A ground-state bootstrap for a spin-½ chain with XZX and XX terms

Each site n ∈ ℤ has a spin ½, with Pauli matrices Xₙ, Yₙ, Zₙ, and

H = Σₙ [−XₙZₙ₊₁Xₙ₊₂ − 0.5 XₙXₙ₊₁].

Without a trial state, bound ⟨XₙXₙ₊₁⟩ and the energy per site, e, in every translation-invariant ground state.

Bounds are rounded outwards (lower ones down, upper ones up). Widths and percentages come from the printed bounds.

A ground state is stationary and no local operator A can lower its energy, so ⟨[H, A]⟩ = 0 and ⟨A†[H, A]⟩ ≥ 0. Here

[H, Xₙ] = 2i(−Xₙ₋₁YₙXₙ₊₁),
[H, Yₙ] = 2i(−0.5Xₙ₋₁Zₙ − 0.5ZₙXₙ₊₁ − Xₙ₋₂Zₙ₋₁Zₙ + Xₙ₋₁XₙXₙ₊₁ − ZₙZₙ₊₁Xₙ₊₂),
[H, Zₙ] = 2i(0.5Xₙ₋₁Yₙ + 0.5YₙXₙ₊₁ + Xₙ₋₂Zₙ₋₁Yₙ + YₙZₙ₊₁Xₙ₊₂).

A semidefinite program over locally translation-invariant density matrices on four spins gives only ⟨XₙXₙ₊₁⟩ ≥ −1. Each line adds one equation, or the real part of one inequality, rescaled and with its strings translated to the origin. It was picked for its gain and brevity, from up to 12 violated ones tried at that step. Its value at the previous optimum and the program's new bound follow. Any last steps that gained almost nothing are left out.
- A = Y₂ + 2iX₁Z₂ − Z₁Y₂: ⟨Z₁ + 8X₁X₂ − 4X₁X₃ + 9X₁Z₂X₃ − Z₁X₂X₃ − 4X₁Z₃X₄ − 2X₁Z₂Z₃X₄ − 2Z₁X₂Z₃X₄⟩ ≥ 2 (was −12.00), and now ⟨XₙXₙ₊₁⟩ ≥ −0.553.
- A = X₁Y₂: ⟨Z₁ − 2X₁X₂ + X₁Z₂X₃ + 2X₁Z₂Z₃X₄⟩ = 0 (was 2.67), and now ⟨XₙXₙ₊₁⟩ ≥ −0.442.
- A = X₁ − 2Z₁X₂: ⟨Z₁ + 6X₁X₂ + 6X₁Z₂X₃ + 2X₁Z₂Z₃X₄⟩ ≥ 0 (was −2.07), and now ⟨XₙXₙ₊₁⟩ ≥ −0.318.
- A = X₁ − X₁Z₂ − 2Z₁X₂: ⟨Z₁ + 7X₁X₂ − 2Z₁Z₂ + 7X₁Z₂X₃ + 2X₁Z₂Z₃X₄⟩ ≥ 0 (was −0.24), and now ⟨XₙXₙ₊₁⟩ ≥ −0.316.

Starting afresh from ⟨XₙXₙ₊₁⟩ ≤ 1:
- A = X₁Y₂: ⟨Z₁ − 2X₁X₂ + X₁Z₂X₃ + 2X₁Z₂Z₃X₄⟩ = 0 (was −2.00), and now ⟨XₙXₙ₊₁⟩ ≤ 0.767.
- A = 2X₁ + Z₁X₂: ⟨Z₁ + X₁X₂ − 4X₁Z₂X₃ + 2X₁Z₂Z₃X₄⟩ ≤ 0 (was 1.37), and now ⟨XₙXₙ₊₁⟩ ≤ 0.728.

Starting afresh from e ≤ 1.068:
- A = 3Y₂ + iX₁Z₂: ⟨10X₁X₂ − 3X₁X₃ + 28X₁Z₂X₃ − 6X₁Z₃X₄⟩ ≥ 3 (was −30.76), and now e ≤ 0.115.
- A = X₁X₂ − 2Y₁Y₂ + Z₁Z₂: ⟨5X₁X₂ + 4X₁X₃ − 2X₁X₂Z₃ + 14X₁Z₂X₃ − 2Z₁X₂X₃ + 4X₁Z₂X₄ + 4X₁Z₃X₄⟩ ≥ 0 (was −8.12), and now e ≤ 0.063.
- A = Y₁ + 3iZ₁X₂: ⟨10X₁X₂ − 3X₁X₃ + 12X₁Z₂X₃ − 6X₁Z₂X₄⟩ ≥ 3 (was −4.91), and now e ≤ −0.029.

The state may be averaged over complex conjugation and over the Pauli strings that commute with H, which settles many equations. With the remaining ones that fit the window (for single strings A within it), and the inequalities of all A on k adjacent spins, the bounds are as follows. Widths are those of e, relative to the estimate |e| ≈ 1.06354 from the trial state below.

spins | k | equations | ⟨XₙXₙ₊₁⟩ | e | width / |e| | time
3 | 1 | 0 | −0.751 to 0.884 | −1.078 to 0.001 | 101% | 0.05 s
4 | 2 | 2 | −0.295 to 0.716 | −1.068 to −0.158 | 86% | 0.08 s
5 | 3 | 14 | 0.243 to 0.274 | −1.0651 to −1.0619 | 0.30% | 0.8 s
6 | 3 | 68 | 0.251 to 0.2656 | −1.06412 to −1.0629 | 0.11% | 6 s

A matrix-product state of bond dimension 8 has ⟨XₙXₙ₊₁⟩ = 0.2587 and proves e ≤ −1.06354. On six spins:

conditions | ⟨XₙXₙ₊₁⟩
equations only | −0.661 to 0.661
equations, k = 1 | −0.416 to 0.661
equations, k = 2 | −0.226 to 0.648
equations, k = 3 | 0.251 to 0.2656
e ≤ −1.06354 only | 0.238 to 0.293
equations, k = 3, e ≤ −1.06354 | 0.2580 to 0.2656

The interval from commutators, of width 0.0146, is 3.8 times narrower than the one from the trial energy, of width 0.055. On six spins positivity alone gives e ≥ −1.06412, and commutators add nothing to these digits. Without a trial state, the best bounds are 0.251 ≤ ⟨XₙXₙ₊₁⟩ ≤ 0.2656 and −1.06412 ≤ e ≤ −1.0629. They come from the first table's row for six spins. The programs' certificates are not printed.